Conditions for an energy difference from 2-RDM bounds: 6 electrons in 6 orbitals of the penta-2,4-dieniminium ion with its C4–C5–N–H13 dihedral at 0°

The penta-2,4-dieniminium ion (C₅H₈N⁺, SMILES C=C/C=C/C=[NH2+], with its heavy atoms numbered from the left), with its C4–C5–N–H13 dihedral at 0°. Bond lengths in Å: C4–C5 1.40; C5–N 1.30; N–H14 1.01. We keep 6 electrons in 6 localized RHF/6-31G orbitals, and freeze the other 38. Filled in the mean field: 1 = σ(C5–N), 2 = σ(N–H14), 3 = π(C5–N). Empty: 4 = π*(C4–C5–N), 5 = σ*(N–H14), 6 = σ*(C5–N).

H = Σ h_pq E_pq + ½ Σ (pq|rs)(E_pq E_rs − δ_qr E_ps), where E_pq = a_p†a_q + b_p†b_q, and a and b annihilate up and down electrons. Our bounds are for this finite model, defined by these rounded integrals, with h_pq = h_qp, (pq|rs) = (qp|rs) = (rs|pq) and all others zero. Repulsion integrals under 10 were replaced by their mean field. All energies are in millihartree.
h11 = −4082, h22 = −3774, h33 = −3296, h44 = −2339, h55 = −2582, h66 = −2672, h12 = −197, h15 = −21, h16 = 440, h25 = −510, h26 = 39, h34 = −409, h56 = 45
(11|11) = 812, (11|22) = 489, (11|33) = 565, (11|44) = 497, (11|55) = 446, (11|66) = 726, (22|22) = 774, (22|33) = 516, (22|44) = 342, (22|55) = 682, (22|66) = 476, (33|33) = 557, (33|44) = 411, (33|55) = 460, (33|66) = 534, (44|44) = 501, (44|55) = 312, (44|66) = 513, (55|55) = 673, (55|66) = 435, (66|66) = 707
(12|12) = 22, (13|13) = 63, (14|14) = 22, (15|15) = 20, (16|16) = 167, (23|23) = 42, (24|24) = 14, (25|25) = 169, (26|26) = 24, (34|34) = 95, (35|35) = 19, (36|36) = 27, (46|46) = 38, (56|56) = 19
(11|15) = −11, (11|16) = −52, (11|25) = 126, (11|26) = −33, (11|34) = 39, (22|12) = 31, (22|15) = 28, (22|16) = −119, (22|25) = 60, (22|34) = 126, (33|12) = 15, (33|16) = −93, (33|25) = 119, (33|34) = 102, (33|56) = 13, (44|16) = 48, (44|25) = 67, (44|26) = −20, (44|34) = −38, (55|12) = 18, (55|15) = 21, (55|16) = −108, (55|34) = 107, (66|15) = −11, (66|16) = −25, (66|25) = 124, (66|26) = −25, (66|34) = 25, (66|56) = 13
(12|15) = 18, (12|16) = −16, (12|25) = 11, (12|26) = −16, (12|34) = 10, (12|56) = −15, (13|23) = 25, (13|24) = 16, (13|35) = 12, (13|36) = −19, (13|46) = −39, (14|36) = −20, (14|46) = 15, (15|26) = −13, (15|56) = −17, (16|25) = −55, (16|26) = −11, (16|34) = −96, (16|56) = −10, (23|24) = 23, (23|35) = 23, (23|36) = −12, (23|45) = 15, (24|35) = 13, (25|34) = 45, (25|56) = 12, (26|34) = 11, (26|56) = 18, (35|45) = 11

Let Δ be the energy of the lowest doublet with 5 electrons less that of the lowest singlet with 6, which is an ionization energy within these orbitals. The difference of two lower bounds only estimates Δ. A rigorous window takes each lower bound against the other state's upper bound, so its width is the sum of the two gaps. Which conditions narrow it? The variational 2-RDM (two-electron reduced density matrix) lower bound, or bootstrap, is a semidefinite program. Its unknowns are the one- and two-body moments (expectation values), and it minimizes ⟨H⟩ under conditions that the true state meets. The moments that it finds, the minimizer, need not be those of any state. They can be taken real, and averaged over spin rotations and the changes of orbitals' signs that leave H unchanged. For an open shell, averaging over rotations makes the program smaller but the bound weaker. We start with the sum rules ⟨N⟩ = 6, ⟨E_pq N⟩ = 6⟨E_pq⟩ and ⟨S²⟩ = 0 for the singlet, or ⟨N⟩ = 5, ⟨E_pq N⟩ = 5⟨E_pq⟩ and ⟨S²⟩ = ¾ for the doublet, and with ⟨O†O⟩ ≥ 0 for every O that removes two electrons (the P condition), adds two (Q) or moves one (G). At each step we try further conditions, going on to larger ones, up to a limit, if none gains much. We shortlist them by their results, and from that list keep for both states the cheapest that narrows the window at least three quarters as much as the best. Where a cost differs between the states we give the larger.

For orbital 1, say, α1 = a1†a1, β1 = b1†b1, α1′ = 1 − α1, n1 = E11, m1 = 2 − n1, q1 = n1 − 1, S1 is its spin, and z1, s1 and d1 project on zero, single and double occupation. Numbers are computed in floating point unless they are called proved. Proved bounds are rounded outwards. Unproved energies and gains can be off by 1 in their last digit, as we round them so that they add up. Working uses the printed numbers, an expectation value given without working uses the unrounded moments, and a 0 may be a small number rounded.

The upper bounds come from trial states. Their main configurations are given as the number of electrons in each orbital, with their weights rounded down.
With 6 electrons, the lowest singlet eigenvector is at −14191.348, with 222000 96.5%, 220200 0.86%, 121101 0.72%, 202020 0.69%, 221100 0.40%, 022002 0.33%.
With 5 electrons, the lowest doublet eigenvector is at −13522.830, with 221000 95.3%, 220100 1.8%, 211010 1.1%, 201020 0.47%, 021002 0.33%, 121001 0.30%.
They put Δ at 668.518.

Step 1. P, Q and G leave gaps of 3.070 and 5.577. So the difference of the two lower bounds has an error of −2.507, and the window on Δ has width 8.647.

We look at the singlet. We show a few of the moments, rounded, in units of 10⁻⁴. We mostly pick ones that differ a lot from the trial state's, or that a test below depends on.
moment | meaning | trial state | minimizer
d6 | σ*(C5–N) doubly occupied | 38 | 45
m2n6 | holes in σ(N–H14) times electrons in σ*(C5–N) | 21 | 93
m3n5 | holes in π(C5–N) times electrons in σ*(N–H14) | 28 | 93
n5n6 | electrons in σ*(N–H14) times electrons in σ*(C5–N) | 13 | 99
S4·S6 | spin correlation of π*(C4–C5–N) and σ*(C5–N) | −24 | −36
E52² | a pair from σ(N–H14) to σ*(N–H14) | −1683 | −1785
E41E63 | electrons from σ(C5–N) to π*(C4–C5–N) and from π(C5–N) to σ*(C5–N) | −305 | −203
Against the trial state, the minimizer changes the terms of H that move no electrons by +4.78. Among the others, it saves most on moving two electrons from σ(C5–N) and π(C5–N) to π*(C4–C5–N) and σ*(C5–N) (−2.30), then a pair from σ(N–H14) to σ*(N–H14) (−1.72), then a pair from σ(C5–N) to σ*(C5–N) (−1.02).
With K = n4 + n5 + n6 electrons excited, ⟨K(K − 1)⟩/⟨K⟩ would be 1 for double excitations alone. It is 0.99 in the trial state and 1.36 in the minimizer, whose excitations come in larger bunches.

To find the numbered tests, we scan thousands of simple inequalities at the minimizer, and pick a few that it breaks, favouring short ones with a large estimated gain. For contrast, we sometimes add one that it meets.

(1) W = 8 S1·S6 + 5 S4·S6 vanishes unless σ*(C5–N) has an unpaired electron. If only orbital 1 has one too, W ≥ −6, and if only 4 has, W ≥ −15/4. If both have, W is 13/4 in the quartet and −27/4 or ¼ in the doublets. So W ≥ −(27/4) s6.
⟨(27/4) s6 + 8 S1·S6 + 5 S4·S6⟩ = (27/4)(87) + 8(−57) + 5(−36) ≈ −49, which is impossible. The trial state gives 44.

We look at the doublet.
moment | meaning | trial state | minimizer
m1m2 | holes in σ(C5–N) times holes in σ(N–H14) | 17 | 85
m2n6 | holes in σ(N–H14) times electrons in σ*(C5–N) | 21 | 66
q3n6 | excess electrons in π(C5–N) times electrons in σ*(C5–N) | −21 | 16
S3·S6 | spin correlation of π(C5–N) and σ*(C5–N) | 7 | 19
E61E43 | electrons from σ(C5–N) to σ*(C5–N) and from π(C5–N) to π*(C4–C5–N) | 515 | 638
Against the trial state, the minimizer changes the terms of H that move no electrons by +5.09. Among the others, it saves most on moving two electrons from σ(C5–N) and π(C5–N) to π*(C4–C5–N) and σ*(C5–N) (−2.83), then a pair from σ(N–H14) to σ*(N–H14) (−2.60), then a pair from σ(C5–N) to σ*(C5–N) (−1.81).

(2) The spin of π(C5–N) can couple to σ*(C5–N) only while that holds one electron, and S3·S6 is −¾ in a singlet and ¼ in a triplet. So S3·S6 ≤ ¼ s6.
⟨¼ s6 − S3·S6⟩ = ¼(54) − 19 = −5.5, which is impossible. The trial state gives 7.7. Mixing in 5.5/13.2 ≈ 42% of the trial state would repair it, so alone it can close at most that much of the gap.

(3) An orbital that is empty or doubly occupied acts as a spin ½ (Anderson's pseudospin), which adding a pair flips. W = ¼[(n3 − 1)(n6 − 1) + (E36² + E63²)] is a product of the pseudospins of π(C5–N) and σ*(C5–N). It is ¼ or −¾ if neither is singly occupied, and otherwise 0. So W ≤ ¼(1 − s3).
⟨¼(1 − s3) − W⟩ = ⟨¼ + ¼ q3 − ¼ s3 − ¼ q3n6 − ½ E63²⟩ = 2500 + ¼(−196) − ¼(9802) − ¼(16) − ½(2) = −4.5, which is impossible. The trial state gives 6.9. So alone it can close at most 4.5/11.4 ≈ 39% of the gap.

(4) Let T = S1 + S2 + S5, the spin of σ(C5–N), σ(N–H14) and σ*(N–H14), and X = s5 − s1 − s2. If just 5 is singly occupied, X = 1 and a spin is left over, so T² ≥ ¾. Otherwise X ≤ 0. So T² ≥ ¾X.
⟨T² − ¾X⟩ = ⟨(3/2) s1 + (3/2) s2 + 2 S1·S2 + 2 S1·S5 + 2 S2·S5⟩ = (3/2)(45) + (3/2)(113) + 2(−7) + 2(2) + 2(−79) = 69, so it holds. The trial state gives 124.

Erdahl's T1 condition is ⟨O†O + OO†⟩ ≥ 0 for any sum O of products of three annihilators. The three-body terms cancel. T2 is like T1, but for products of a creator followed by two annihilators. Braces limit O to some orbitals. Three sets in braces give the orbitals for each of O's three factors. Doublet or quartet limits O to that spin. We can ask that a few orbitals have a positive reduced density matrix, with only the electron numbers and spins that the other orbitals can complete. Its higher moments are new unknowns, shared with any other condition on those orbitals.
A condition's cost is its number of Lagrange multipliers: one for an equation or inequality, and r(r + 1)/2 for each spin block with r rows, which makes 2034 for P, Q and G. Its gain is the rise in the bound when we add it and solve again.
To search for good orbitals for a type of condition, we estimate the gains of many choices for one state, solve with up to three of the most promising, and list the best for that state. Other candidates may just take the orbitals of a numbered test. In all we solve with 20 conditions, and list 11.
condition | cost | singlet's gain | doublet's gain | error | width
(2) alone | 1 | 0.000 | 0.024 | −2.483 | 8.623
(3) alone | 1 | 0.000 | 0.033 | −2.474 | 8.614
(3) for every choice of orbitals | 30 | 0.000 | 0.033 | −2.474 | 8.614
(2) for every choice of orbitals | 30 | 0.000 | 0.060 | −2.447 | 8.587
T1 on {1,3,6} | 37 | 0.004 | 0.259 | −2.252 | 8.384
density matrix of {1,4,6} | 105 | 0.094 | 0.126 | −2.475 | 8.427
density matrix of {1,2,5} | 105 | 0.192 | 0.278 | −2.421 | 8.177
density matrix of {1,3,6} | 105 | 0.037 | 0.569 | −1.975 | 8.041
quartet T2 on {2,3,4,5} | 300 | 0.740 | 0.136 | −3.111 | 7.771
quartet T2 on {1,3,4,6} | 300 | 0.243 | 0.561 | −2.189 | 7.843
T1 on {5,6}{2,3,6}{1,2,3,6} | 396 | 0.622 | 1.090 | −2.039 | 6.935
We keep T1 on {5,6}{2,3,6}{1,2,3,6}, and the gaps become 2.448 and 4.487.

Step 2. The doublet has the larger gap.
moment | meaning | trial state | minimizer
s3 | π(C5–N) singly occupied | 9785 | 9814
z2 | σ(N–H14) empty | 54 | 79
m1m2 | holes in σ(C5–N) times holes in σ(N–H14) | 17 | 72
m2n5 | holes in σ(N–H14) times electrons in σ*(N–H14) | 332 | 386
E61E43 | electrons from σ(C5–N) to σ*(C5–N) and from π(C5–N) to π*(C4–C5–N) | 515 | 639

The negative eigenvalues of the whole T1 matrix, over spin orbitals, add up to −335 in those units, with most weight on products of the orbitals 235 (15%), 133 (10%), 233 (7%) and 136 (7%). Those of T2 add up to −1672, led by 2†23 (6%), 3†25 (5%), 2†25 (4%) and 6†16 (3%).

(5) W = ¼[(n3 − 1)(n5 − 1) − (E35² + E53²)] is a product of the pseudospins of π(C5–N) and σ*(N–H14). It is ¼ or −¾ if neither is singly occupied, and otherwise 0. So W ≤ ¼(1 − s3).
⟨¼(1 − s3) − W⟩ = ⟨¼ + ¼ q3 − ¼ s3 − ¼ q3n5 + ½ E53²⟩ = 2500 + ¼(−185) − ¼(9814) − ¼(9) + ½(−4) = −4, which is impossible. The trial state gives 2.1. So alone it can close at most 4/6.1 ≈ 66% of the gap.

(6) An odd number of electrons in σ(N–H14) and σ*(C5–N) leaves a net spin. With Y = m2 + 2 q3 − 2 n5 − n6 + 1 and T = S2 − S6, Y + 2Tz is odd, so its square is at least 1, and averaging over rotations gives 3Y² + 4T² ≥ 3.
⟨Y²⟩ = ⟨5 + 3 m2 + 4 q3 − n6 + 2 z2 − 4 s3 + 8 d5 + 2 d6 + 4 m2q3 − 4 m2n5 − 2 m2n6 − 8 q3n5 − 4 q3n6 + 4 n5n6⟩ = 50000 + 3(270) + 4(−185) − 143 + 2(79) − 4(9814) + 8(61) + 2(46) + 4(5) − 4(386) − 2(57) − 8(9) − 4(4) + 4(15) = 9743
⟨T²⟩ = ⟨¾ s2 + ¾ s6 − 2 S2·S6⟩ = ¾(112) + ¾(52) − 2(1) = 121
⟨3Y² + 4T² − 3⟩ = 3(9743) + 4(121) − 30000 = −287, which is impossible. The trial state gives 650. So alone it can close at most 287/937 ≈ 31% of the gap.

We solve with 20 conditions, and list 10.
condition | cost | singlet's gain | doublet's gain | error | width
(6) alone | 1 | 0.000 | 0.037 | −2.002 | 6.898
(5) alone | 1 | 0.000 | 0.035 | −2.004 | 6.900
(5) for every choice of orbitals | 30 | 0.000 | 0.039 | −2.000 | 6.896
T1 on {2,3,5} | 37 | 0.001 | 0.118 | −1.922 | 6.816
density matrix of {2,3,5} | 105 | 0.113 | 0.428 | −1.724 | 6.394
quartet T1 | 210 | 0.156 | 0.000 | −2.195 | 6.779
T1 on {3,4}{2,3,5}{2,3,5,6} | 396 | 0.520 | 0.632 | −1.927 | 5.783
T1 on {1,2,3,5,6} | 875 | 0.594 | 1.039 | −1.594 | 5.302
T2 on {2,5}†{3,4}{1,2,3,5,6} | 912 | 0.474 | 0.846 | −1.667 | 5.615
T1 on {2,3}{2,3,4,5}{1,2,3,5,6} | 925 | 0.575 | 1.363 | −1.251 | 4.997
We keep T1 on {1,2,3,5,6}, and the gaps become 1.854 and 3.448.

Step 3. The doublet has the larger gap.
moment | meaning | trial state | minimizer
s3 | π(C5–N) singly occupied | 9785 | 9811
m1m2 | holes in σ(C5–N) times holes in σ(N–H14) | 17 | 71
m2n4 | holes in σ(N–H14) times electrons in π*(C4–C5–N) | 15 | 80
E43 | an electron from π(C5–N) to π*(C4–C5–N) | 1347 | 1314
E41E63 | electrons from σ(C5–N) to π*(C4–C5–N) and from π(C5–N) to σ*(C5–N) | −67 | 70

(7) This tests the amplitude for moving an electron from σ(C5–N) to σ*(C5–N) with the T2 operators u = E63a3, v = E13a3 and w = E64a3, writing (u,v) for ⟨u†v + vu†⟩.
(u,u) = ⟨½ + ½ q3 − ½ s3 − ½ q3n6⟩ = 5000 + ½(−184) − ½(9811) − ½(−10) = 7.5
(v,v) = ⟨½ − ½ q3 − ½ s3 + ½ m1q3⟩ = 5000 − ½(−184) − ½(9811) + ½(−14) = 179.5
(w,w) = ⟨½ n4 + ½ n6 + ½ q3n4 − ½ q3n6 − ½ n4n6 − 2 S4·S6⟩ = ½(234) + ½(139) + ½(−192) − ½(−10) − ½(48) − 2(−13) = 97.5
(u,v) = ⟨−½ E61q3⟩ = −½(−72) = 36
(u,w) = ⟨½ E43 − ½ E43m3 + ½ E63E46⟩ = ½(1314) − ½(1316) + ½(−9) = −5.5
(v,w) = ⟨½ E31E64⟩ = ½(146) = 73
For O = 3u − v + w, (O,O) = 9(7.5) + 179.5 + 97.5 − 6(36) + 6(−5.5) − 2(73) = −50.5, which is impossible. The trial state gives 119.

(8) This tests the amplitude for moving an electron from σ(C5–N) to σ*(C5–N) with the T1 operators u = a1a3b3, v = a1b3a4 and w = a3b3a6.
(u,u) = ⟨α1α3β3 + α1′α3′β3′⟩ = ⟨½ + ½ q3 − ½ s3 − ½ m1q3⟩ = 5000 + ½(−184) − ½(9811) − ½(−14) = 9.5
(v,v) = ⟨α1β3α4 + α1′β3′α4′⟩ = ⟨¼ m1 + ¼ n4 − ¼ m1q3 − ¼ m1n4 + ¼ q3n4 − ⅓ S1·S3 + ⅓ S1·S4 − ⅓ S3·S4⟩ = ¼(157) + ¼(234) − ¼(−14) − ¼(76) + ¼(−192) − ⅓(−19) + ⅓(6) − ⅓(−1) ≈ 43
(w,w) = ⟨α3β3α6 + α3′β3′α6′⟩ = ⟨½ − ½ q3 − ½ s3 + ½ q3n6⟩ = 5000 − ½(−184) − ½(9811) + ½(−10) = 181.5
(u,v) = ⟨a4†a3α1′ − a4†a3β3⟩ = ⟨−½ E43 + ½ E43m3 + ⅙ E43m1 + ⅙ E41E13⟩ = −½(1314) + ½(1316) + ⅙(17) + ⅙(13) = 6
(u,w) = ⟨−a6†a1 + a6†a1α3 + a6†a1β3⟩ = ⟨½ E61q3⟩ = ½(−72) = −36
(v,w) = ⟨a3†a6†a4a1⟩ = ⟨⅙ E31E64 − ⅙ E61E34⟩ = ⅙(146) − ⅙(−138) ≈ 47
For O = 7u − 3v + 2w, (O,O) = 49(9.5) + 9(43) + 4(181.5) − 42(6) + 28(−36) − 12(47) = −245.5, which is impossible. The trial state gives 377.

We solve with 30 conditions, and list 11. From a long list like this one we also drop some at random, but never the best of all for that state.
condition | cost | singlet's gain | doublet's gain | error | width
T1 on {1,3,4,6} | 220 | 0.075 | 0.286 | −1.383 | 4.941
T1 on {1,3}{1,6}{2,3,4,6} | 281 | 0.065 | 0.352 | −1.307 | 4.885
quartet T2 on {1,3,4,6} | 300 | 0.077 | 0.118 | −1.553 | 5.107
quartet T2 on {2,3,4,6}†{1,3,4,6}{2,3,4,6} | 820 | 0.185 | 0.191 | −1.588 | 4.926
density matrix of {1,3,4,6} | 860 | 0.192 | 0.829 | −0.957 | 4.281
T1 on {2,3,4,5,6} | 875 | 0.440 | 0.436 | −1.598 | 4.426
T1 on {1,2,3,4,6} | 875 | 0.273 | 0.807 | −1.060 | 4.222
quartet T2 on {1,2,3,4,6} | 1275 | 0.310 | 0.307 | −1.597 | 4.685
quartet T2 on {1,2,3,4,5,6}†{1,3,4,6}{2,3,4,6} | 1830 | 0.794 | 0.455 | −1.933 | 4.053
all of T1 | 2695 | 1.119 | 1.807 | −0.906 | 2.376
quartet T2 | 4095 | 1.074 | 1.222 | −1.446 | 3.006
We keep all of T1, and the gaps become 0.735 and 1.641.

In one more step we find no promising test that differs much from the earlier ones. We solve with 4 conditions, but the one that we would keep narrows the window by only 12%. We stop without it.

T2′ extends T2 by letting each of its two squares add its own single annihilators, on any of the same orbitals, to O.
For comparison, P, Q and G would leave 0.118 and 0.103 with all of T2′ at a cost of 30201.

For the member of the multiplet with Sz = S, which S₊ annihilates, instead of the average over rotations, P, Q and G alone would cost 5772 and leave an energy gap of 1.892 for the doublet.

For the conditions that we kept, the Lagrange multipliers write H as a constant plus terms with nonnegative expectation values (a sum-of-squares certificate, too long to print). Rounding them and the trial states, checking in exact arithmetic and rounding the result outwards proves −14192.083 ≤ E(singlet) ≤ −14191.348 and −13524.471 ≤ E(doublet) ≤ −13522.829.
So 666.877 ≤ Δ ≤ 669.254.